Josephson array at offset charge 1/3 on the simple cubic lattice: moment bootstrap

On the infinite simple cubic lattice, each site has a phase θ and an integer charge n = −i∂/∂θ. A site has 6 neighbours. With ν = n − 1/3 and θ_ij = θ_i − θ_j,
H = ½ Σ ν_i² − (1/8) Σ_⟨ij⟩ cos θ_ij.
Bound the ground-state energy per site, e.

Bounds and proved ranges are rounded outwards (lower ends down, upper ends up). Gaps come from the rounded bounds.

A first lower bound is an uncertainty relation. Let C + iS = (1/8) Σ_j exp i(θ − θ_j) around a site, so that C² + S² ≤ 9/16. For A = ν − i(2/3)S, A†A ≥ 0 reads ν² ≥ (2/3)C − (4/9)S². A site's energy is at least ½ν² − ½C ≥ (2/9)C² − (1/6)C − 1/8, so e ≥ −5/32. Using instead ν² ≥ 1/9 and C ≤ 3/4 gives −23/72.

Trial states give the upper bounds −0.0104 from a mean-field product with ⟨n⟩ = 0.29 and |⟨exp iθ⟩| = 0.64; −0.0127 from a product of clusters of 4 sites.

The bootstrap works with the moments of a large periodic lattice's ground state, which stays a ground state when averaged over the space group, complex conjugation and the global phase. Let 1 be a neighbour of site 0, with a prime for another such neighbour, and average over the choices. Products are Weyl-ordered. Then
e = ½⟨ν²⟩ − (3/8)⟨cos(θ₀ − θ₁)⟩.
Minimizing this under constraints that the ground state obeys gives a lower bound. For any operators O, the matrix ⟨O†O′⟩ is positive (positivity), and ⟨[H, O]⟩ = 0 (stationarity). As no O can lower the energy, the matrix G(O, O′) = ½⟨O†[H, O′] + O′†[H, O]⟩ is positive too (stability). For example,
⟨[H, ν₀ exp i(θ₀ − θ₁)]⟩ = −1/16 − (5/16)⟨cos(θ₁ − θ₁′)⟩ − ⟨ν₀ν₁ cos(θ₀ − θ₁)⟩ + ⟨ν₀² cos(θ₀ − θ₁)⟩ + (1/16)⟨cos(2θ₀ − 2θ₁)⟩ + (5/16)⟨cos(2θ₀ − θ₁ − θ₁′)⟩ = 0
G(exp(iθ), exp(iθ)) = 1/2 + ⟨ν⟩
G(exp(−iθ), exp(−iθ)) = 1/2 − ⟨ν⟩
G(exp i(θ₀ − θ₁), exp i(θ₀ − θ₁)) = 1

The first rung is positivity for the operators 1, ν₀, and ν_j and exp ±iθ_0j for the 6 neighbours j of site 0. Later rungs add stationarity and stability, which grow with the moments in use, and these groups of operators (not counting any that the first rung has):
phases (25 operators): exp iθ within two steps
far (78 operators): ν and exp iθ_ij on bonds with an end within one step
two-step (66 operators): exp iθ_ik for two-step paths ijk that contain site 0
doubles (102 operators): exp 2iθ_ij on bonds at site 0, and exp ±i(θ_ji + θ_jk) for paths ijk that contain site 0
kicks (76 operators): exp iθ_i times 1, ν_i, ν_j or exp iθ_ij, and adjoints, on the same bonds
currents (24 operators): ν_i exp ±iθ_ij there
integers: ⟨O†N(N − 1)O′⟩ is positive for phase factors O, as N = n₀ or n₀ + n_j is a whole number
Each dual certificate is checked in interval arithmetic. Its residual is controlled by a priori bounds from ⟨ν²⟩ ≤ 0.87, which holds because e is at most the energy of n = 0.

Each row keeps the earlier constraints. Where there was a choice, the first column shows the gap that each candidate would leave, and the best was taken. Gaps to −0.0127 are relative to the best trial state's gain over the state n = 0, which is 1/18 + 0.0127 ≈ 0.0683.
gap if added | added | moments | largest matrix | e ≥ | gap | seconds (other candidates excluded)
– | first rung | 14 | 20 | −0.1161 | 151% | 0.02
phases 151%, far 143%, two-step 114%, doubles 106%, kicks 81%, currents 82%, integers 139%, stationarity 151%, stability 151% | kicks | 48 | 38 | −0.0682 | 81% | 0.05
phases 81%, far 81%, two-step 80%, doubles 81%, currents 81%, integers 58%, stationarity 79%, stability 81% | integers | 82 | 38 | −0.0522 | 58% | 0.1
phases 58%, far 58%, two-step 57%, doubles 58%, currents 52%, stationarity 55%, stability 58% | currents | 84 | 44 | −0.0483 | 52% | 0.1
phases 52%, far 45%, two-step 39%, doubles 48%, stationarity 50%, stability 52% | two-step | 318 | 110 | −0.0395 | 39% | 0.4
phases 39%, far 37%, doubles 38%, stationarity 38%, stability 39% | far | 440 | 188 | −0.0379 | 37% | 2
phases 37%, doubles 35%, stationarity 35%, stability 37% | doubles | 719 | 290 | −0.0366 | 35% | 9
phases 35%, stationarity 33%, stability 35% | stationarity | 719 | 290 | −0.0354 | 33% | 10
phases 33%, stability 33% | phases | 719 | 290 | −0.0354 | 33% | 10
– | stability | 782 | 290 | −0.0354 | 33% | 8
The last rung has 35 stationarity equations. Its gap is 57% without integers, 49% without currents, 38% without two-step, 37% without far, 35% without doubles, 35% without stationarity and still 33% without any one of stability, kicks or phases.

Some optimal moments of the first and last rungs follow. They are uncertified, and quantities at an optimum use their unrounded values. Extremizing a moment on the last rung, with the energy held below the best trial state's, proves a range for it. A dash marks a first-rung moment that isn't in e, or a range that wasn't calculated.
moment | first rung | last rung | proved range
⟨ν⟩ | – | −0.06 | −0.22 to 0.17
⟨ν²⟩ | 0.14 | 0.28 | 0.19 to 0.38
⟨cos(θ₀ − θ₁)⟩ | 0.50 | 0.47 | 0.29 to 0.54
⟨ν₀ν₁⟩ | – | −0.033 | –
⟨cos(2θ₀ − 2θ₁)⟩ | – | 0.037 | –
The mean charge ⟨n⟩ = ⟨ν⟩ + 1/3 is strictly between 0 and 1, which excludes a Mott insulator of integer filling. In all, −0.0354 ≤ e ≤ −0.0127. Fitted to the last rung's moments, the operator A ≈ ν₀ + 0.057 − 0.19i Σ_j sin θ_0j + 0.038i Σ_j sin 2θ_0j has ⟨A†A⟩ = 0.025 before rounding, against 0.28 for its first term alone, so its square is a nearly tight constraint.

With kicks, integers, currents, two-step and far added, at other Josephson couplings:
factor | e ≥ | trial state's e | ⟨ν⟩
1/4 | 0.05378 | 0.05410 | −0.334 to −0.321
1/2 | 0.037 | 0.050 | −0.35 to 0.03
2 | −0.243 | −0.199 | −0.31 to 0.29
4 | −0.744 | −0.702 | −0.29 to 0.29